Weighted clusters for the spin-1/2 J–Q model on the frustrated bilayer square-octagon lattice, J = (1, 1, 1, 1, 1), Q = 0.5

Spins 1/2 sit on the infinite frustrated bilayer square-octagon lattice. Its 2D cell has eight sites (A1 to A8), and A5(0,−1) is A5 shifted by (0,−1) cells. Each cell's 28 bonds form five symmetry classes:
class 1, J₁ = 1: A1–A2, A1–A8, A2–A5, A3–A4, A3–A7, A4–A6, A5–A8, A6–A7 (in a layer, making squares)
class 2, J₂ = 1: A1–A5(0,−1), A2–A8(−1,0), A3–A6(−1,0), A4–A7(0,1) (in a layer, making dimers)
class 3, J₃ = 1: A1–A7, A2–A3, A4–A5, A6–A8 (rungs, making dimers)
class 4, J₄ = 1: A1–A3, A1–A6, A2–A4, A2–A7, A3–A5, A4–A8, A5–A6, A7–A8 (diagonals between the layers, making squares)
class 5, J₅ = 1: A1–A4(0,−1), A2–A6(−1,0), A3–A8(−1,0), A5–A7(0,1) (diagonals between the layers, making dimers)
H = Σ J Sᵢ·Sⱼ − Q Σ R counts each bond once, with Q = 0.5 and ħ = 1. Each cell has a term R on the rings A1–A2–A5–A8 and A3–A4–A6–A7. On a ring 1–2–3–4, R = Π₁₂Π₃₄ + Π₁₄Π₂₃, with the singlet projector Πᵢⱼ = 1/4 − Sᵢ·Sⱼ. Bound the ground-state energy per site, e.

Bounds are rounded outwards (lower ones down, upper ones up). Gaps and percentages come from the printed numbers.

Let c₁, c₂, c₃, c₄, c₅ be the means of ⟨S·S⟩ over each class and r that of ⟨R⟩ over the rings. Then e = c₁ + 0.5 c₂ + 0.5 c₃ + c₄ + 0.5 c₅ − 0.125 r. One bond has S·S = −3/4, 1/4 at total spin 0, 1, with levels −0.75, 0.25. R lies between 0 and 3/2. Term by term, e ≥ −(15/4) × 0.75 = −2.8125.

Any state bounds e from above. These repeat a unit along the given cell vectors, perhaps with commuting or disjoint gates on top, so that interval arithmetic can evaluate them on the infinite lattice.
optimized unit | repeated by | e ≤
16 unentangled spins | (1,1) (1,−1) | −0.6875 + 10⁻⁶
one 16-site cluster | (1,1) (1,−1) | −0.8448
one 16-site cluster joined by three 4-site gates | (1,1) (1,−1) | −0.8796

For Anderson's cluster bound, spread one cell's total couplings, 8 for c₁, 4 for c₂, 4 for c₃, 8 for c₄, 4 for c₅ and −1 for r, over the matching terms in a cluster, to make an operator W. Averaged over its symmetry copies, ⟨W⟩ = 8e in the ground state, so e ≥ λ/8 for its lowest eigenvalue λ. The weights can be tuned, and other terms added with weights that cancel over equivalent places, since neither changes that average. These are five of 38 clusters tried with tuned weights, each the best trade-off of bound and simplicity in its size range, except IV, picked as a weaker contrast:
I, A1 with six of its seven neighbours and one further site: A1, A2, A8, A5, A3, A6, A5(0,−1), A4(0,−1)
II, a class-3 bond with its six neighbours and two further sites: A1, A7, A4(0,−1), A5(0,−1), A2, A3, A6, A8, A4, A5
III, a class-3 bond with its six neighbours and four further sites: A1, A7, A4(0,−1), A5(0,−1), A2, A3, A6, A8, A4, A5, A1(0,1), A7(0,1)
IV, a class-4 square with eight of its twelve neighbours: A1, A3, A5, A6, A2, A4, A7, A8, A1(0,1), A3(1,0), A5(0,−1), A6(−1,0)
V, a class-1 square with its twelve neighbours: A1, A2, A5, A8, A3, A4, A6, A7, A1(0,1), A2(1,0), A5(0,−1), A8(−1,0), A3(1,0), A4(0,−1), A6(−1,0), A7(0,1)

The table has certified lower bounds on e, with the number of free weights in brackets. The gap is from a row's best bound to the best trial state's energy, relative to 0.8640, that state's depth below the infinite-temperature energy −0.015625.
cluster | sites | bonds by class | equal weights | tuned weights | added pair terms | added four-site terms | gap | seconds
I | 8 | 4+1+3+4+1 | −1.0286 | −0.9741 (3) | −0.9723 (7) | −0.9722 (23) | 11% | 0.2
II | 10 | 8+2+5+8+2 | −1.0182 | −0.9721 (5) | −0.9721 (7) | −0.9721 (47) | 11% | 0.5
III | 12 | 8+4+6+8+4 | −0.9558 | −0.9555 (2) | −0.9450 (4) | −0.9449 (20) | 7.6% | 0.9
IV | 12 | 8+4+4+8+4 | −1.0189 | −1.0189 (1) | −1.0189 (2) | −1.0189 (14) | 16% | 0.3
V | 16 | 8+8+8+8+8 | −0.9985 | −0.9448 (1) | none free | not run | 7.5% | 6
On V, tuned weights close 45% of the gap from −0.9985 and added pair terms none. The 10 sites of II beat the 12 of IV by 0.0468.

Number the sites of V from 1 to 16. Each row's terms share its weight evenly.
for | terms | equal weight | mean in a ground state of that W | tuned weight
c₁ | 1–2, 1–4, 2–3, 3–4, 5–6, 5–8, 6–7, 7–8 | 8 | −0.432 | 8
c₂ | 1–11, 2–12, 3–9, 4–10, 5–15, 6–16, 7–13, 8–14 | 4 | 0.000 | 4
c₃ | 1–8, 2–5, 3–6, 4–7 | 2 | 0.227 | 2.44
c₃ | 9–16, 10–13, 11–14, 12–15 | 2 | −0.750 | 1.56
c₄ | 1–5, 1–7, 2–6, 2–8, 3–5, 3–7, 4–6, 4–8 | 8 | −0.296 | 8
c₅ | 1–14, 2–15, 3–16, 4–13, 5–12, 6–9, 7–10, 8–11 | 4 | 0.000 | 4
r | 1–2–3–4, 5–6–7–8 | −1 | 1.121 | −1
Equal weights let c₃ be −0.750 on 9–16 but 0.227 on the equivalent 1–8. Tuning gives these two terms the weights 0.39 and 0.61, and both means become 0.240 in a mixture of the tuned W's lowest states. For total Sᶻ = 0, 1, 2, 3, 4, W's lowest levels are −7.5583, −7.4611, −7.2973, −6.9050, −6.3273, and no other sector goes below the least of them. With these rounded weights, interval Cholesky factorization proves W ≥ −7.5584, so e ≥ −0.9448.

So −0.9448 ≤ e ≤ −0.8796, which is 0.1921 to 0.2573 below the unentangled state's −0.6875. Diagonalizing 16 sites with periods (1,1) (1,−1) gives an uncertified −0.9444.
uncertified mean | optimum of cluster V | best trial state | difference × coefficient in e
c₁ | −0.3672 | −0.3518 | 0.0154
c₂ | −0.2993 | −0.2654 | 0.0170
c₃ | 0.2405 | 0.2415 | 0.0005
c₄ | −0.2914 | −0.2826 | 0.0088
c₅ | −0.2993 | −0.2654 | 0.0170
r | 0.8570 | 0.8048 | 0.0065
The last column adds up to 0.0652, which is cluster V's gap.

Retuning cluster III, without added terms, at other values of Q gives these bounds, beside some of its uncertified means:
Q | e ≥ | r
−0.1 | −0.8439 | 0.65
0.1 | −0.8778 | 0.71
0.3 | −0.9150 | 0.78
0.7 | −0.9995 | 0.92
0.9 | −1.0472 | 0.99
1.3 | −1.1527 | 1.12
Used as a trial state at another Q, the original ground state has energy e + (−0.25 r)(Q − 0.5), which can't be below that row's bound. Since e ≤ −0.8796, Q = 1.3 gives r ≤ (−1.1527 + 0.8796)/(−0.2) ≤ 1.366 and Q = −0.1 gives r ≥ (−0.8439 + 0.8796)/0.15 ≥ 0.238.